Ground state of 26 particles with the Coulomb repulsion 1/r in a 2D harmonic trap

26 identical classical particles move in 2 dimensions, each with the energy U = ρ²/2 at distance ρ from the centre. Each of the 325 pairs adds v = 1/r, with r the straight-line distance. Enclose the lowest energy E₀ over all configurations.

Bounds are rounded outwards (lower ones down, upper ones up). Gaps come from the printed bounds.

The tangent in r² at r = 2.97 gives v ≥ 0.50505 − 0.019086r² (rounded outwards). As Σ_pairs r² ≤ 26 Σρ², each particle is left with U − 0.496236ρ² ≥ 0, and E₀ ≥ 164.1. A regular 26-gon at ρ = 2.41 has the distances 0.581, 1.154, 1.709, 2.24, 2.738, 3.196, 3.608, 3.967, 4.268, 4.507, 4.68, 4.785, 4.82. Unrounded, they give v = 1.72, 0.867, 0.585, 0.446, 0.365, 0.313, 0.277, 0.252, 0.234, 0.222, 0.214, 0.209, 0.207, with U = 2.9041, so E₀ ≤ 226.6.

The best of 600 numerical descents (one mirror line), with its particles grouped by ρ, and with distances and energies from the unrounded positions:
particles | ρ | azimuths φ (°) | nearest r | ΣU | Σv within
3 | 0.636 | 69 189 309 | 1.1 | 0.6061 | 2.7249
9 | 1.48 to 1.71 | 9 49 90 129 168 208 248 288 329 | 1.09 to 1.11 | 12.1070 | 18.2039
14 | 2.71 to 2.87 | 0 25 51 77 104 129 154 181 207 232 257 282 309 335 | 1.16 to 1.28 | 54.4422 | 30.9051
Pairs between rows add 17.1310 (1 with 2), 15.2664 (1 with 3), 50.0793 (2 with 3). The total, verified and rounded up, gives E₀ ≤ 201.466.

Let K(x, x′) = Σ_m K_m(ρ, ρ′) cos m(φ − φ′). If each K_m is a positive semidefinite form in a few functions of ρ, then Σ_ij K, with i = j included, is a sum of squares. Subtracting it and sharing the one-body terms among the pairs gives E₀ ≥ 325 min [v − 2K(x, x′) + W(x) + W(x′)] with W = [U − K(x, x)]/25. With functions adapted to the trial configuration above, a semidefinite program picks K at sampled positions, and the minimum is then bounded rigorously on small cells, and far out by the growth of U. Its dual, the relaxed optimum, is a pair distribution that no configuration need have. The table gives its (uncertified) particle count and mean ρ in zones cut midway between the rows above. Gaps are relative to 26a|v′(a)| = 22.4, with a = 1.16 the median nearest distance.
functions for m = 0, 1, … | relaxed optimum | lower bound | gap | seconds
4 2 2 1 1 | 4.36 at 0.9, 6.74 at 1.77, 14.9 at 2.53 | 191.64 | 44% | 6.0
5 3 2 2 2 1 1 1 | 5.87 at 0.93, 4.47 at 1.91, 15.66 at 2.57 | 196.58 | 22% | 7.2
6 5 4 4 3 3 2 2 1 1 1 1 | 1.85 at 0.38, 9.1 at 1.49, 15.05 at 2.72 | 200.796 | 3.0% | 10
8 7 6 6 5 5 4 4 3 3 3 2 2 2 1 1 1 | 3.66 at 0.72, 8.9 at 1.71, 13.44 at 2.81 | 201.358 | 0.48% | 19
11 9 9 8 8 7 7 6 6 5 5 5 4 4 3 3 3 2 2 2 1 1 1 | 3.45 at 0.7, 9.07 at 1.7, 13.48 at 2.81 | 201.394 | 0.32% | 35

A harmonic costs nothing on a thin ring where its own sum vanishes. On the trial's largest row, the unrounded angles give Σ_ij cos m(φ − φ′) = 0.004, 0.0003, 0.05, 0.001, 0.03, 0.01, 2×10⁻⁵, 0.01, 0.09, 0.01, 0.67, 0.02, 0.59, 191.74 for m = 1 to 14. Of the best kernel's gap of 0.072 (with shares from unrounded values), 16% is the trial's Σ_ij K, led by m = 0 (7%). Passing from sampled positions to whole cells loses 61%, and the rest is pairs above the minimum.

The number n of particles with ρ < 2.1875 is 12 in the trial and 12.52 in the best kernel's relaxed optimum. Once n is fixed, pairs with two, one or no particles there can have separate minima. For n = 12 a new kernel gives 66 × 0.618367 + 168 × 0.61972 + 91 × 0.620684 ≥ 201.407. One more kernel is made for n = 0 to 11 together and one for n = 13 to 26 together (141 s in all), and each n takes the best bound from any kernel, the earlier ones included:
n | E, at least
0 to 9 | 201.559
10 | 201.505
11 | 201.449
12 | 201.407
13 | 201.405
14 | 201.432
15 | 201.459
16 to 26 | 201.487
Bounds above 201.466 rule out all but n = 11 to 15 for a ground state. In all, 201.405 ≤ E₀ ≤ 201.466, a gap of 0.27% against the tangent's 167%.